16 + 6 unequal charges on the sphere S⁴ with the Coulomb repulsion 1/r

22 classical particles lie on the unit sphere in ℝ⁵: 16 of kind A with charge q = 1 and 6 of kind B with charge q = 3. A pair at chord distance r has the energy qq′ times 1/r. Enclose the lowest total energy E₀.

Bounds are rounded outwards (lower ones down, upper ones up). Unless stated otherwise, gaps come from the printed bounds, and shares of the gap are rounded so that they add up.

With t = x·y = 1 − r²/2, two unit charges have f(t) = 1/(2 − 2t)^(1/2). The zonal polynomials of S⁴ are P₁ = t, P₂ = (5t² − 1)/4, P₃ = (7t³ − 3t)/4, P₄ = (21t⁴ − 14t² + 1)/8, … By the addition theorem, Σ_ij z_i z_j P_k(t_ij) ≥ 0 for any weights z.

First take z = q. Then any h = Σ c_k P_k ≤ f with c₁, c₂, … ≥ 0 gives E₀ ≥ [1156c₀ − 70h(1)]/2, as Σq = 34 and Σq² = 70. That is the Delsarte–Yudin problem for M = 578/35 ≈ 16.514 equal particles. If their low multipoles vanished, a particle's partners would have Σ t^j = M⟨t^j⟩ − 1, with the uniform average ⟨t^j⟩, that is −1, 2.3029, −1, 0.4155, … The best h of degree m touches f at the nodes t of their Gauss or Radau rule, with weights w, and proves 35 Σ w f. The table uses the unrounded t and w.
m | t (w) | f(t) | lower bound
1 | −0.064 (15.51) | 0.6854 | 372.1
2 | −1 (2.2), 0.090 (13.32) | 0.5000, 0.7412 | 383.91
3 | −0.590 (5.32), 0.210 (10.2) | 0.5607, 0.7955 | 388.25

A single h touches f at the same t for all pairs, whatever their charges. Instead give pairs of the kinds a and b their own h_ab = c_ab + Σ G_k[a, b] P_k ≤ f. If the matrices G_k are positive semidefinite, each multipole term T_k = ½ Σ_ij q_i q_j G_k[a_i, a_j] P_k(t_ij) is nonnegative, and E is a constant plus Σ_pairs qq′(f − h_ab) + Σ T_k. A certificate of degree 4, checked in interval arithmetic, is
h_AA = 0.77641 + 0.4782 P₁ + 0.3198 P₂ + 0.1789 P₃ + 0.0608 P₄
h_AB = 0.76406 + 0.4306 P₁ + 0.2394 P₂ + 0.0895 P₃ + 0.0066 P₄
h_BB = 0.7518 + 0.3878 P₁ + 0.1793 P₂ + 0.0448 P₃ + 0.0008 P₄
The G_k pass an exact positivity test, with determinants 3.0×10⁻⁵, 2.8×10⁻⁵, 4.5×10⁻⁶, 5.1×10⁻⁶. The constant is qq′c_ab for each pair, less ½q² Σ_k G_k[a, a] for each particle:
E₀ ≥ 120 × 0.77641 + 288 × 0.76406 + 135 × 0.7518 − 8 × 1.0377 − 27 × 0.6127 = 389.86698.

Semidefinite programs give the best certificates. The middle columns are the dual optimum's nearest shell with at least 0.05 partners, as t (partners), and are uncertified.
degree | A around A | A around B | B around B | lower bound | seconds
1 | 0.001 (15) | −0.062 (16) | −0.128 (5) | 372.4 | 0.06
2 | 0.198 (13.32) | 0.093 (12.91) | −0.025 (4.8) | 384.43 | 0.1
4 | 0.428 (7.81) | 0.221 (9.76) | 0.006 (4.55) | 389.884 | 0.2
5 | 0.42 (8.26) | 0.228 (9.06) | 0.024 (4.62) | 389.953 | 0.3
9 | 0.42 (8.26) | 0.228 (9.06) | 0.024 (4.62) | 389.953 | 0.4
16 | 0.42 (8.26) | 0.228 (9.06) | 0.024 (4.62) | 389.953 | 0.7

The best of 800 numerical descents has its nearest pairs in these ranges (up to four in a row).
pairs | t (partners) | energy of all such pairs
A around A | 0.6 (0.13), 0.53 to 0.36 (6.38), 0.27 (0.25), 0.15 to 0.13 (1) | 91.805
A around B | 0.32 to 0.25 (5.33), 0.18 to 0.16 (3.67), 0.07 (0.67), −0.13 (0.67) | 206.200
B around B | 0.08 to 0.03 (4), −0.83 to −0.85 (1) | 92.319
So 389.953 ≤ E₀ ≤ 390.324. Relative to the correlation energy (the 44.08 saved over random positions), the gap is 4.7% with a single h of degree 3, and with matrices 41% at degree 1, 13% at 2, 1.0% at 4, 0.84% at 5, 0.84% at 9 and 0.84% at 16.

From unrounded values, the last gap comes from T₅ (27%), f − h on AB pairs (27%), f − h on AA pairs (24%), T₃ (11%) and other terms, each no larger (11% in all). In the degree-16 certificate, the top eigenvectors of G₁, G₂, …, times the charges, weight a B 2.68, 2.18, 1.39, 0.28, −1.23 times as much as an A, against the charge ratio 3.